Contact wells on a line

(a) A particle on the line has H = −d²/dx² − Σgᵢδ(x − xᵢ) (ħ²/2m = 1), with g = (1/2, −1, 1/2, 3/2, 1) at the points 0, 1, 2, 3, 4. Enclose the lowest energy E₀.
(b) As in (a), with g = (2, −1, 1/2, 3/2, 1).
(c) As in (a), with g = (3, −1, 1/2, 3/2, 1).

Bounds are rounded outwards (lower ones down, upper ones up). Gaps and percentages come from the rounded numbers as printed.

(a) At fixed values v on the wells, the least ∫(ψ′² + κ²ψ²) is κv·Mv. A stretch of length L adds coth κL to M's diagonal at both ends and −1/sinh κL between them, and a half-line adds 1. So E₀ ≥ −κ² exactly when κM − diag g ≥ 0, and as no off-diagonal entry is positive it is enough that κ(Mv)ᵢ ≥ gᵢvᵢ for one positive v. Rational e^κ makes M rational.

κ = ln 4 gives (coth, 1/sinh) = (17/15, 8/15) for L = 1. With v = (1, 1, 1, 1, 1),
  (8/5) ln 4 ≥ 1/2, as (Mv)₁ = 32/15 − 8/15 = 8/5
  (6/5) ln 4 ≥ −1, as (Mv)₂ = −8/15 + 34/15 − 8/15 = 6/5
  (6/5) ln 4 ≥ 1/2, as (Mv)₃ = −8/15 + 34/15 − 8/15 = 6/5
  (6/5) ln 4 ≥ 3/2, as (Mv)₄ = −8/15 + 34/15 − 8/15 = 6/5
  (8/5) ln 4 ≥ 1, as (Mv)₅ = −8/15 + 32/15 = 8/5
so E₀ ≥ −ln²4 > −1.922.

κ = ln(8/3) gives (coth, 1/sinh) = (73/55, 48/55) for L = 1. With v = (1, 2, 6, 11, 8),
  (32/55) ln(8/3) ≥ 1/2, as (Mv)₁ = 128/55 − 96/55 = 32/55
  −(4/5) ln(8/3) ≥ −2, as (Mv)₂ = −48/55 + 292/55 − 288/55 = −4/5
  (252/55) ln(8/3) ≥ 3, as (Mv)₃ = −96/55 + 876/55 − 48/5 = 252/55
  (934/55) ln(8/3) ≥ 33/2, as (Mv)₄ = −288/55 + 146/5 − 384/55 = 934/55
  (496/55) ln(8/3) ≥ 8, as (Mv)₅ = −48/5 + 1024/55 = 496/55
so E₀ ≥ −ln²(8/3) > −0.963.

κ = ln(5/2) gives (coth, 1/sinh) = (29/21, 20/21) for L = 1. Then v = (0, 1, 3, 6, 4) has Mv = (−20/21, −2/21, 34/21, 208/21, 80/21), and κv·Mv = (−2/21 + 34/7 + 416/7 + 320/21) ln(5/2) < −1 + 9/2 + 54 + 16 = Σgv². So E₀ ≤ −ln²(5/2) < −0.839.

So −0.963 ≤ E₀ ≤ −0.839, a gap of 14% of |E₀|. Numerically (uncertified) E₀ ≈ −0.8657. On the same scale the lower bounds −1.922 and −0.963 miss it by 122% and 11%, and the upper by 3.1%.

(b) κ = ln 4 gives (coth, 1/sinh) = (17/15, 8/15) for L = 1. With v = (1, 1, 1, 1, 1),
  (8/5) ln 4 ≥ 2, as (Mv)₁ = 32/15 − 8/15 = 8/5
  (6/5) ln 4 ≥ −1, as (Mv)₂ = −8/15 + 34/15 − 8/15 = 6/5
  (6/5) ln 4 ≥ 1/2, as (Mv)₃ = −8/15 + 34/15 − 8/15 = 6/5
  (6/5) ln 4 ≥ 3/2, as (Mv)₄ = −8/15 + 34/15 − 8/15 = 6/5
  (8/5) ln 4 ≥ 1, as (Mv)₅ = −8/15 + 32/15 = 8/5
so E₀ ≥ −ln²4 > −1.922.

κ = ln(11/4) gives (coth, 1/sinh) = (137/105, 88/105) for L = 1. With v = (8, 3, 4, 6, 4),
  (1672/105) ln(11/4) ≥ 16, as (Mv)₁ = 1936/105 − 88/35 = 1672/105
  −(78/35) ln(11/4) ≥ −3, as (Mv)₂ = −704/105 + 274/35 − 352/105 = −78/35
  (304/105) ln(11/4) ≥ 2, as (Mv)₃ = −88/35 + 1096/105 − 176/35 = 304/105
  (188/21) ln(11/4) ≥ 9, as (Mv)₄ = −352/105 + 548/35 − 352/105 = 188/21
  (88/21) ln(11/4) ≥ 4, as (Mv)₅ = −176/35 + 968/105 = 88/21
so E₀ ≥ −ln²(11/4) > −1.024.

κ = ln(5/2) gives (coth, 1/sinh) = (29/21, 20/21) for L = 1. Then v = (2, 1, 1, 1, 1) has Mv = (80/21, −2/21, 6/7, 6/7, 10/7), and κv·Mv = (160/21 − 2/21 + 6/7 + 6/7 + 10/7) ln(5/2) < 8 − 1 + 1/2 + 3/2 + 1 = Σgv². So E₀ ≤ −ln²(5/2) < −0.839.

So −1.024 ≤ E₀ ≤ −0.839, a gap of 19% of |E₀|. Numerically (uncertified) E₀ ≈ −0.9618. On the same scale the lower bounds −1.922 and −1.024 miss it by 100% and 6.5%, and the upper by 13%.

(c) κ = ln 6 gives (coth, 1/sinh) = (37/35, 12/35) for L = 1. With v = (1, 1, 1, 1, 1),
  (12/7) ln 6 ≥ 3, as (Mv)₁ = 72/35 − 12/35 = 12/7
  (10/7) ln 6 ≥ −1, as (Mv)₂ = −12/35 + 74/35 − 12/35 = 10/7
  (10/7) ln 6 ≥ 1/2, as (Mv)₃ = −12/35 + 74/35 − 12/35 = 10/7
  (10/7) ln 6 ≥ 3/2, as (Mv)₄ = −12/35 + 74/35 − 12/35 = 10/7
  (12/7) ln 6 ≥ 1, as (Mv)₅ = −12/35 + 72/35 = 12/7
so E₀ ≥ −ln²6 > −3.211.

κ = ln(9/2) gives (coth, 1/sinh) = (85/77, 36/77) for L = 1. With v = (5, 1, 1, 1, 1),
  (774/77) ln(9/2) ≥ 15, as (Mv)₁ = 810/77 − 36/77 = 774/77
  −(46/77) ln(9/2) ≥ −1, as (Mv)₂ = −180/77 + 170/77 − 36/77 = −46/77
  (14/11) ln(9/2) ≥ 1/2, as (Mv)₃ = −36/77 + 170/77 − 36/77 = 14/11
  (14/11) ln(9/2) ≥ 3/2, as (Mv)₄ = −36/77 + 170/77 − 36/77 = 14/11
  (18/11) ln(9/2) ≥ 1, as (Mv)₅ = −36/77 + 162/77 = 18/11
so E₀ ≥ −ln²(9/2) > −2.263.

κ = ln 4 gives (coth, 1/sinh) = (17/15, 8/15) for L = 1. Then v = (1, 0, 0, 0, 0) has Mv = (32/15, −8/15, 0, 0, 0), and κv·Mv = (32/15) ln 4 < 3 = Σgv². So E₀ ≤ −ln²4 < −1.921.

So −2.263 ≤ E₀ ≤ −1.921, a gap of 16% of |E₀|. Numerically (uncertified) E₀ ≈ −2.1936. On the same scale the lower bounds −3.211 and −2.263 miss it by 46% and 3.2%, and the upper by 12%.